Inner projections for two charged anyons with statistics parameter 1/4 in a trap

Two anyons in a plane gain the phase exp(iπα), α = 1/4, on exchange, and their wavefunction vanishes at contact. They have H = ½(p₁² + p₂² + r₁² + r₂²) + V in oscillator units, with V = 3/r at distance r. E is the lowest level with relative angular momentum α and an unexcited centre of mass.

Bounds are rounded outwards (lower ones down, upper ones up). Gaps come from the printed numbers.

Write the state as f(r) times the free r^(1/4) exp(−r²/4). On f, H = 9/4 + K + V, and means ⟨…⟩ have the weight r^(3/2) exp(−r²/2). Here Krᵏ = k rᵏ − k(k + 1/2) rᵏ⁻², so Kr = −(3/2)/r + r and Kr² = −5 + 2r². Its levels are 0, 2, 4, 6, … ⟨Krᵏ⟩ = 0 and ⟨r⟩ = μ = √2 Γ(7/4)/Γ(5/4) ≈ 1.433966 give ⟨r⁻¹⟩ = (2/3)μ, ⟨r²⟩ = 5/2, ⟨r³⟩ = (7/2)μ, ⟨r⁴⟩ = 45/4 and ⟨r⁵⟩ = (77/4)μ.

Schwarz's inequality gives V ≥ |g⟩⟨g|/⟨g²/V⟩ for any g. Choosing g = (K − ε)f makes this weaker repulsion solvable: it lifts as many of K's levels above ε as the quadratic form G = ⟨fg⟩ + ⟨g²/V⟩ has negative directions. Try f = 1 + 2r, with Kf = −3/r + 2r and 1/V = r/3:
⟨f²⟩ = ⟨1 + 4r + 4r²⟩ = 1 + 4μ + 10 = 11 + 4μ
⟨f Kf⟩ = ⟨−3/r − 6 + 2r + 4r²⟩ = −2μ − 6 + 2μ + 10 = 4
⟨rf²⟩ = ⟨r + 4r² + 4r³⟩ = μ + 10 + 14μ = 10 + 15μ
⟨rf Kf⟩ = ⟨−3 − 6r + 2r² + 4r³⟩ = −3 − 6μ + 5 + 14μ = 2 + 8μ
⟨r(Kf)²⟩ = ⟨9/r − 12r + 4r³⟩ = 6μ − 12μ + 14μ = 8μ.
So G ≈ 7.8239 − 25.717ε + 10.503ε², negative from 0.356 to 2.093. K's next level is 2, so this proves only E − 9/4 ≥ 2. This f has the exact cusp, so (K + V)f = 6 + 2r, with mean 2.15558 and variance 0.158. Temple's bound would need a mean below the free level 2.

At ε = 2.094, two levels must be lifted:
f = 1 + 0.17r − 0.35r²
g = −0.255/r − 0.344 − 0.18598r + 0.0329r²
⟨fg⟩ ≈ −0.3243
⟨g²/V⟩ ≈ 0.2578;
f = 1 + 2r + 0.87r²
g = −3/r − 6.444 − 2.188r − 0.08178r²
⟨fg⟩ ≈ ⟨−3/r − 12.444 − 17.686r − 10.06406r² − 2.06712r³ − 0.0711486r⁴⟩ ≈ −77.0083
⟨g²/V⟩ ≈ ⟨3/r + 12.888 + 18.21771r + 9.563208r² + 1.947108r³ + 0.1192898r⁴ + 0.002229323r⁵⟩ ≈ 76.9634.
G ≈ [[−0.0665, 0.000197], [0.000197, −0.0449]] is negative definite, so E − 9/4 ≥ 2.094. Bazley's projection on 1, 2, 4, 8 and 16 of K's eigenfunctions gives 2.000, 2.076, 2.083, 2.0888 and 2.0916.

Building f from the first n of 1, r, r², …, with Rayleigh–Ritz in the same, encloses E − 9/4. Gaps are relative to V's shift of this level, about 2.09.
n | lower | upper | gap | time
2 | 1.99 | 2.12 | 6.2% | 9 ms
3 | 2.094956 | 2.094971 | 0.00072% | 10 ms
4 | 2.09496588 | 2.09496607 | 9.1×10⁻⁶% | 10 ms
6 | 2.09496602824 | 2.09496602849 | 1.2×10⁻⁸% | 20 ms
So 4.34496602824 ≤ E ≤ 4.34496602849.